Can H₈⁷⁺ as a square with spokes hold together at any size?

Nuclei 1–4 (charge 1) are at height z = 0, 0.7a from the z axis, at azimuths 0°, 90°, 180° and 270°; nuclei 5–8 (charge 1) are at height z = 0, 1.3a from the z axis, at azimuths 0°, 90°, 180° and 270°. They are held fixed. An electron in ℝ³, at distances r₁, …, r₈ from them, has H = −½Δ − 1/r₁ − … − 1/r₈ in atomic units. Does its ground energy E(a), plus the nuclear repulsion, ever fall below hydrogen's −0.5? If the charges are multiplied by t, below which t* does some size fall under the scaled atom's −0.5t²?

Bounds are rounded outwards (lower ones down, upper ones up), with coefficients of −1/a² rounded up and sizes after "up to" rounded down. The gap comes from the printed bounds.

The point group D₄h makes the sites within {1–4} and {5–8} equivalent. The repulsion is u/a with u = 4/0.6 + 4/0.990 + 2/1.4 + 8/1.48 + 4/1.84 + 4/2 + 2/2.6, which with exact distances is between 22.4 and 22.5. So H₈⁷⁺ can be bound only where B = a(−0.5 − E) exceeds u.

Large a. For any vector field F, ‖∇ψ + Fψ‖² ≥ 0 shows that E is above the least value of W = potential + ½div F − ½F². Take F radial, of size Z(1 − r²/(0.3a)²), within 0.3a of each nucleus Z, and zero elsewhere. There the other charges Z′, at distances xa, attract by at most Φ/a + Gr/a², with Φ = Σ Z′/x and G = Σ Z′/(x(x − 0.3)). So W ≥ −Z²/2 − Φ/a − Gr/a² + (Z²r²/2 − 2Zr)/(0.3a)². Minimizing over r leaves −Z²/2 − Φ/a − (2 + 0.09G/Z)²/(0.18a²). Outside, W is harmonic, and it jumps up on leaving a sphere, so it is no lower. With exact distances and Φ and G rounded up, E is above the least of these:
site 1: Φ = 1/0.6 + 2/0.990 + 1/1.4 + 2/1.48 + 1/2 ≈ 6.26 and G = 1/(0.6×0.3) + 2/(0.990×0.690) + 1/(1.4×1.1) + 2/(1.48×1.18) + 1/(2×1.7) ≈ 10.58, giving −0.5 − 6.26/a − 48.5/a²;
site 5: Φ = 1/0.6 + 2/1.48 + 2/1.84 + 1/2 + 1/2.6 ≈ 5 and G = 1/(0.6×0.3) + 2/(1.48×1.18) + 2/(1.84×1.54) + 1/(2×1.7) + 1/(2.6×2.3) ≈ 7.88, giving −0.5 − 5/a − 40.8/a².

Small a. E rises with a (Lieb–Simon) from the united atom's −32, so B ≤ u up to a = 22.4/31.5 ≥ 0.71. Birman–Schwinger floors carry that on. They keep 2 shells of Sturmians a site, and overstate the attraction by giving all later shells the next one's strength, 1/3:
E(0.71) ≥ −8.97 covers a ≤ 22.4/8.47, so up to 2.6.
E(2.6) ≥ −5.66 covers a ≤ 22.4/5.16, so up to 4.3.
From 4.3 on, the large-a formula gives B ≤ 17.6 ≤ 22.4. So no size of this H₈⁷⁺ is bound. With 1 shell the steps only get to 2.3. It takes 2 steps with 2 shells (20 ms) and 2 steps with 3 shells (20 ms).

Charges times t, at size a/t, have t² times the energy and t³ times the repulsion, so t* = sup B/u. (Below it the cluster beats one atom and bare nuclei, though it may still break up in other ways.) The floors below use 17 shells, or where starred Neumann bracketing with a sphere around each nucleus. Between rows E rises, and a²E lies above its chord, being a minimum of functions linear in a. That gives a ceiling on B throughout the stretch from the row before. The last column, from Gaussians, is uncertified.
a | E ≥ | B ≤ | B ≤, throughout | B ≈
0.75 | −8.156 | 5.75 | 6.12 | 5.74
1.5 | −4.786 | 6.43 | 6.43 | 6.43
2.25 | −3.440 | 6.62 | 6.62 | 6.61
3 | −2.713 | 6.64 | 6.66 | 6.63
3.75 | −2.260 | 6.60 | 6.65 | 6.59
4.5 | −1.955 | 6.55 | 6.61 | 6.52
6 | −1.579 | 6.48 | 6.57 | 6.39
7.5 | −1.366 | 6.50 | 6.53 | 6.32
9 | −1.235 | 6.62 | 6.62 | 6.28
12 | −1.096 | 7.16 | 7.16 | 6.26
15 | −1.033 | 8.00 | 8.00 | 6.26
18 | −0.9888* | 8.80 | 8.80 | 6.26
22.5 | −0.8740* | 8.42 | 8.81 | 6.26
Beyond 22.5, the large-a formula gives B ≤ 8.42. At a = 3 a Sturmian trial function has E ≤ −2.706, so B reaches 6.61. The ceiling 8.81 comes from 18 ≤ a ≤ 22.5, where B is really about 6.26, so most of the slack there is in the floors. So 6.61/22.5 ≤ t* ≤ 8.81/22.4, or t* is in [0.293, 0.394], a gap of 34% of the lower end.